Gap between bands 1 and 2 in the continuum model of graphene twisted by 1.1°, with a sublattice mass

Write wave vectors in the basis of two unit moiré reciprocal vectors, the second 60° anticlockwise of the first, so that G has integer entries and K = (1/3, 1/3). In one valley and in meV, layer 1 has 330 σ·p + 15 σz with p = k + G + K, and layer 2 has 330 σ·p with p = k + G − K. Tunnelling from 2 to 1 is T = Σ (40 + 120 σ·n) exp(iq·r), over q = (−1/3, −1/3), (2/3, −1/3), (−1/3, 2/3), where n is q's direction turned anticlockwise by 90°. Number the bands in order as …, −1, 1, …, continuing from the bare cones. Bound Δ = min E₂(k) − max E₁(k).

Bounds, including those on ‖W‖ and |k| below, are rounded outwards (lower ones down, upper ones up). Percentages and bounds on Δ come from the printed numbers.

T is 40 times one sum of three phases on its diagonal, and 120 times two others off it, and the three sums' squared sizes add up to 9. So W, which is all of H but the kinetic term, has ‖W‖ ≤ 3√(40² + 120²) + 15 ≤ 395.

H has no lowest level, so a truncated matrix A gives no bound by itself. In the window |E| < 160, and for |k| ≤ 0.578, an omitted wave keeps a margin d = 330(|G ± K| − 0.578) − 395 − 160. If every d is positive, the omitted block of H − E has an inverse between ±1/d, even while W is being switched on. So by the Schur complement, with N states kept, bands 1 and 2 lie between levels N/2 + 1 and N/2 + 2 of A − R and the same levels of A + R, where R = Σ W|p⟩⟨p|W/d over the omitted states. A bound counts only if it falls inside the window. Where a coarse search puts the edges:

states | least d | E₁ at Γ, in A | certified | E₂ at (0, 1/12), in A | certified
24 | 330(√(7/3) − 0.578) − 555 ≈ −242 | 13.04 | no bound | 81.03 | no bound
48 | 330(√(13/3) − 0.578) − 555 ≈ −59 | 12.96 | no bound | 79.89 | no bound
108 | 330(√(25/3) − 0.578) − 555 ≈ 207 | 12.818 | [12.812, 12.824] | 79.916 | [79.910, 79.921]

In A, E₁ is too high with 24 or 48 states, and E₂ is too low with 48 states and too high with 24 states. Threefold rotations leave 1/3 of the zone, a polygon with corners Γ = (0, 0), M′ = (1/2, −1/2), M = (0, 1/2), K′ = (2/3, −1/3) and K = (1/3, 1/3).

k | bare cones | E₁ | E₂
Γ | 191, 191 | [12.8, 12.9] | [81.5, 81.6]
M′ | 95, 95 | [7.1, 7.3] | [125.9, 126.1]
K | 0, 191 | [5.9, 6.1] | [132.4, 132.7]
K′ | 0, 191 | [6.0, 6.2] | [132.1, 132.4]

A is affine in k. On a triangle, the top Ritz value of A + R in the centre's states up to band 1 is convex, and so greatest at a corner. Six triangles give E₁ ≤ 37.0:

corners | top Ritz value there
Γ, M, (1/6, 1/6) | 37.0, 22.8, 10.9
Γ, (1/3, −1/6), K | 32.3, 23.7, 35.6
Γ, M′, (1/3, −1/6) | 37.0, 22.8, 10.9
(1/6, 1/6), M, K | 14.4, 13.6, 12.2
(1/3, −1/6), M′, K′ | 14.4, 13.6, 12.5
(1/3, −1/6), K′, K | 17.2, 21.0, 35.2

For E₂, add to A − R a large multiple of the projector on the centre's states up to band 1. By its rank, the least eigenvalue is still at most the level that bounds E₂. That is concave, and so least at a corner. Six triangles give E₂ ≥ 52.0:

corners | least eigenvalue there
Γ, M, (1/6, 1/6) | 52.8, 112.6, 95.1
Γ, (1/3, −1/6), K | 52.0, 79.5, 110.3
Γ, M′, (1/3, −1/6) | 52.8, 112.6, 95.1
(1/6, 1/6), M, K | 94.2, 118.2, 128.3
(1/3, −1/6), M′, K′ | 94.2, 118.2, 128.0
(1/3, −1/6), K′, K | 88.2, 118.0, 103.4

Conversely, E₁ ≥ 12.812 at Γ and E₂ ≤ 79.573 at (5/64, 0), found by the bisection below, so Δ ≤ 66.761. The slack is the distance to that, as a share of its size. Now bisect the worst cell repeatedly, each half keeping its parent's bound if that is better.

triangles | max E₁ ≤ | min E₂ ≥ | Δ ≥ | slack | time
6 + 6 | 37.0 | 52.0 | 15.0 | 78% | 0.2 s
24 + 24 | 16.6 | 77.9 | 61.3 | 8.2% | 0.9 s
100 + 100 | 12.833 | 79.499 | 66.666 | 0.14% | 4.6 s

So 66.666 ≤ Δ ≤ 66.761 meV. Discarding the cells whose bounds rule them out puts the maximum within 0.13 of Γ and the minimum within 0.087 of (5/64, 0), up to symmetry.